Sharing the kinetic energy among the terms of the potential 0.25 ln r + r^(3/2) in two dimensions

In the continuum in two dimensions, H = −∇² + V(r) (ħ = 1, mass ½), with V(r) = 0.25 ln r + r^(3/2). Bound the lowest level E for |m| = 1, |m| = 2 and |m| = 4 by splitting H into two one-term problems. Errors, in brackets, are relative to the kinetic energy.

Bounds are rounded outwards (lower ones down, upper ones up), and the scaled levels ε are rounded down. Errors come from the printed numbers.

Give each term a share x of T = −∇². The lowest level of a sum is at least the sum of the lowest levels, which by scaling are 0.25[ε − ½ ln(0.25/x)] for 0.25 ln r and x^(3/7) ε for r^(3/2). Each ε is the level for coefficients of unit size. It depends on λ, where the centrifugal term is (λ² − ¼)/r². Validated node counts bound ε from below. The best shares make ⟨T⟩ equal in the pieces' own ground states. Next, λ²/r² can have its own shares y, so that a piece's kinetic part is proportional to x(−d²/dr² − 1/(4r²)) + yλ²/r², and its own λ is λ√(y/x). The best y make the pieces agree on ⟨1/r²⟩ too. Moments are uncertified, as is a piece's slack, which is its energy in the true state minus its lowest level. Errors are measured from the middle of the true level's interval.

For |m| = 1, λ = 1, and the true level has 3.577734 < E < 3.577735, ⟨T⟩ ≈ 1.57 and ⟨1/r²⟩ ≈ 0.815. With ε = 1.38618 and 3.49335, equal shares give 0.433 + 2.596, or E ≥ 3.02 (36%), and ⟨T⟩ ≈ 0.250 and 2.22. Shares 0.0796 and 0.9204 give 0.20349 + 3.37135, or E ≥ 3.5748 (0.19%), with ⟨T⟩ ≈ 1.57 and 1.57, and ⟨1/r²⟩ ≈ 0.911 and 0.807. With both kinds of share:
term | x | y | own λ | ε | level | ⟨1/r²⟩ | share of slack
0.25 ln r | 0.06 | 0.098 | 1.2780 | 1.53582 | 0.205565456 | 0.815 | 93%
r^(3/2) | 0.94 | 0.902 | 0.97958 | 3.46187 | 3.371274542 | 0.816 | 7%
This sums to E ≥ 3.57683 (0.058%), so y removes 69% of the error. The radial function r exp(−½(r/b)²) has ⟨H⟩ ≈ 2/b² + 0.052848 + 0.25 ln b + 1.60836b^(3/2). At b = 1.13 that is 1.56629 + 0.08340 + 1.93197, so E ≤ 3.5817 (0.25%). The radial function r exp(−½(r/b)^1.8) has ⟨H⟩ ≈ 1.6131315/b² + 0.0773537 + 0.25 ln b + 1.888597b^(3/2). At b = 1.01 that is 1.581346 + 0.079841 + 1.916997, so E ≤ 3.57819 (0.029%).

For |m| = 2, λ = 2, and the true level has 5.141228 < E < 5.141229, ⟨T⟩ ≈ 2.21 and ⟨1/r²⟩ ≈ 0.377. With ε = 1.84437 and 4.98674, equal shares give 0.548 + 3.705, or E ≥ 4.25 (40%), and ⟨T⟩ ≈ 0.250 and 3.18. Shares 0.0566 and 0.9434 give 0.27541 + 4.86376, or E ≥ 5.1391 (0.096%), with ⟨T⟩ ≈ 2.21 and 2.21, and ⟨1/r²⟩ ≈ 0.406 and 0.376. With both kinds of share:
term | x | y | own λ | ε | level | ⟨1/r²⟩
0.25 ln r | 0.039 | 0.0648 | 2.5780 | 2.03727 | 0.277080 | 0.377
r^(3/2) | 0.961 | 0.9352 | 1.9730 | 4.94743 | 4.863796 | 0.377
This sums to E ≥ 5.14087 (0.016%), so y removes 83% of the error. The radial function r² exp(−½(r/b)^1.9) has ⟨H⟩ ≈ 2.6625333/b² + 0.129381 + 0.25 ln b + 2.416616b^(3/2). At b = 1.1 that is 2.200441 + 0.153209 + 2.788025, so E ≤ 5.14168 (0.020%).

For |m| = 4, λ = 4, and the true level has 8.017097 < E < 8.017098, ⟨T⟩ ≈ 3.41 and ⟨1/r²⟩ ≈ 0.173. With ε = 2.39627 and 7.78024, equal shares give 0.686 + 5.781, or E ≥ 6.46 (46%), and ⟨T⟩ ≈ 0.250 and 4.95. Shares 0.0367 and 0.9633 give 0.35923 + 7.65656, or E ≥ 8.0157 (0.041%), with ⟨T⟩ ≈ 3.41 and 3.41, and ⟨1/r²⟩ ≈ 0.181 and 0.172. With both kinds of share:
term | x | y | own λ | ε | level | ⟨1/r²⟩
0.25 ln r | 0.023 | 0.0398 | 5.2618 | 2.63353 | 0.360137 | 0.173
r^(3/2) | 0.977 | 0.9602 | 3.9655 | 7.73358 | 7.656842 | 0.173
This sums to E ≥ 8.01697 (0.0037%), so y removes 91% of the error. The radial function r⁴ exp(−½(r/b)^1.9) has ⟨H⟩ ≈ 4.332461877/b² + 0.2056228 + 0.25 ln b + 3.65325184b^(3/2). At b = 1.13 that is 3.3929531 + 0.2361772 + 4.3883098, so E ≤ 8.01745 (0.010%).